The magnetization curve of the spin-(1, ½, ½) Heisenberg period-three chain

Each cell n ∈ ℤ has spins aₙ, bₙ and cₙ of lengths 1, ½ and ½ (ħ = 1), and

H = H₀ − h Sᶻ_total, with H₀ = Σₙ [aₙ·bₙ + 1.5 bₙ·cₙ + 0.25 cₙ·aₙ₊₁].

Bound M, the ground state's Sᶻ per cell, for h ≥ 0.

Bounds on energies, M and h are rounded outwards (lower ones down, upper ones up). Widths come from the printed bounds.

Let e(h) be the ground-state energy per cell. At h = 2.2, the translates of

K = a₂·b₂ + b₁·c₁ + 0.5 b₂·c₂ + 0.25 c₁·a₂ − 2.2 aᶻ₂ − 0.75 bᶻ₁ − 1.45 bᶻ₂ − 1.75 cᶻ₁ − 0.45 cᶻ₂

add up to H. The lowest sectors of K begin at −2.896 for total Sᶻ = 0 (14 states), −3.624 for 1 (11), −3.62953 for 2 (5) and −3.4 for 3 (1). So e(2.2) ≥ −3.6296.

Below, L ≤ e comes in the same way from clusters of up to eight spins, with the best added operator that cancels between translates. These are separate certificates, which are not printed, and L(2.2) = −3.62185 improves on the bound from K. A matrix-product state with ⟨H₀⟩ ≤ ε and magnetization m (both rounded safely) gives e ≤ U = ε − hm, rounded up. Reversing all spins shows that M ≥ 0 for h > 0. A ground state at h is a trial state at h′, so (h′ − h)M ≤ U(h) − L(h′), and the best h′ on each side gives the last column. A cluster certificate proves M = 2 for h > 2.478.

h | ε | m | U | L | proved M
0 | −1.6242 | 0 | −1.6242 | −1.6317 | within ±0.23
0.2 | −1.5626 | 0.4897 | −1.6605 | −1.6686 | 0.14 to 0.81
0.4 | −1.4218 | 1 | −1.8218 | −1.82186 | 0.76 to 1.01
0.6 | −1.4218 | 1 | −2.0218 | −2.02186 | 0.99970 to 1.00004
0.8 | −1.4218 | 1 | −2.2218 | −2.22185 | 0.99985 to 1.00004
1 | −1.4218 | 1 | −2.4218 | −2.42185 | 0.99990 to 1.00005
1.2 | −1.4218 | 1 | −2.6218 | −2.62185 | 0.99992 to 1.00005
1.4 | −1.4218 | 1 | −2.8218 | −2.82185 | 0.99994 to 1.00007
1.6 | −1.4218 | 1 | −3.0218 | −3.02185 | 0.99995 to 1.00009
1.8 | −1.4218 | 1 | −3.2218 | −3.22185 | 0.99995 to 1.00013
2 | −1.4218 | 1 | −3.4218 | −3.42185 | 0.99996 to 1.00025
2.2 | −1.4218 | 1 | −3.6218 | −3.62185 | 0.999 to 1.062
2.4 | −0.5368 | 1.3724 | −3.8305 | −3.8341 | 1.04 to 1.85
2.6 | 1 | 2 | −4.2 | −4.2 | 2

The trial energy −1.4218 − h exceeds L(0.4) by at most 0.00006 and L(2.2) by at most 0.00005, so 1 − 0.00006/(h − 0.4) ≤ M ≤ 1 + 0.00005/(2.2 − h) in between. For 0.85 ≤ h ≤ 1.75, this keeps M within 0.99986 to 1.00012, where 1 is 1/2 of saturation. The trial state at h = 0.4 has, averaged over n, ⟨aᶻₙ⟩ = 0.894, ⟨bᶻₙ⟩ = −0.201, ⟨cᶻₙ⟩ = 0.307, ⟨aₙ·bₙ⟩ = −0.636, ⟨bₙ·cₙ⟩ = −0.564 and ⟨cₙ·aₙ₊₁⟩ = 0.244.

At h = 1.4, the rows 0.4 and 2.2 give (−1.82186 + 2.8218)/1 ≤ M ≤ (−2.8218 + 3.62185)/0.8. That interval depends on the cluster (a run of sites in the order a₁, b₁, c₁, a₂, …) as follows.

best of up to three clusters of each length, by the sum of both L | L(0.4) | L(2.2) | M(1.4) | width, as a part of saturation | time
a₁…a₂ | −1.8281 | −3.65 | 0.993 to 1.036 | 2.2% | 0.1 s
a₁…b₂ | −1.8281 | −3.6231 | 0.9937 to 1.0017 | 0.40% | 0.2 s
b₁…a₃ | −1.8229 | −3.6229 | 0.9989 to 1.0014 | 0.13% | 0.3 s
a₁…a₃ | −1.822 | −3.6219 | 0.99980 to 1.00013 | 0.017% | 1 s
first table (up to 8 spins) | −1.82186 | −3.62185 | 0.99994 to 1.00007 | 0.0065% | 4 s

The rounded table can't prove an exactly flat plateau, but it limits how wide one can be. A state of magnetization M has ⟨H₀⟩ ≥ L + hM for every row of the first table. To be a ground state it must lie at or below every trial energy, which is possible only between the fields listed here for chosen values of M.

M | ⟨H₀⟩ ≥ | lowest h | highest h
0 | −1.6317 | 0 | (−1.5626 + 1.6317)/0.4897 ≤ 0.15
1 | −1.42185 | (−1.42185 + 1.5626)/(1 − 0.4897) ≥ 0.27 | (−0.5368 + 1.42185)/(1.3724 − 1) ≤ 2.38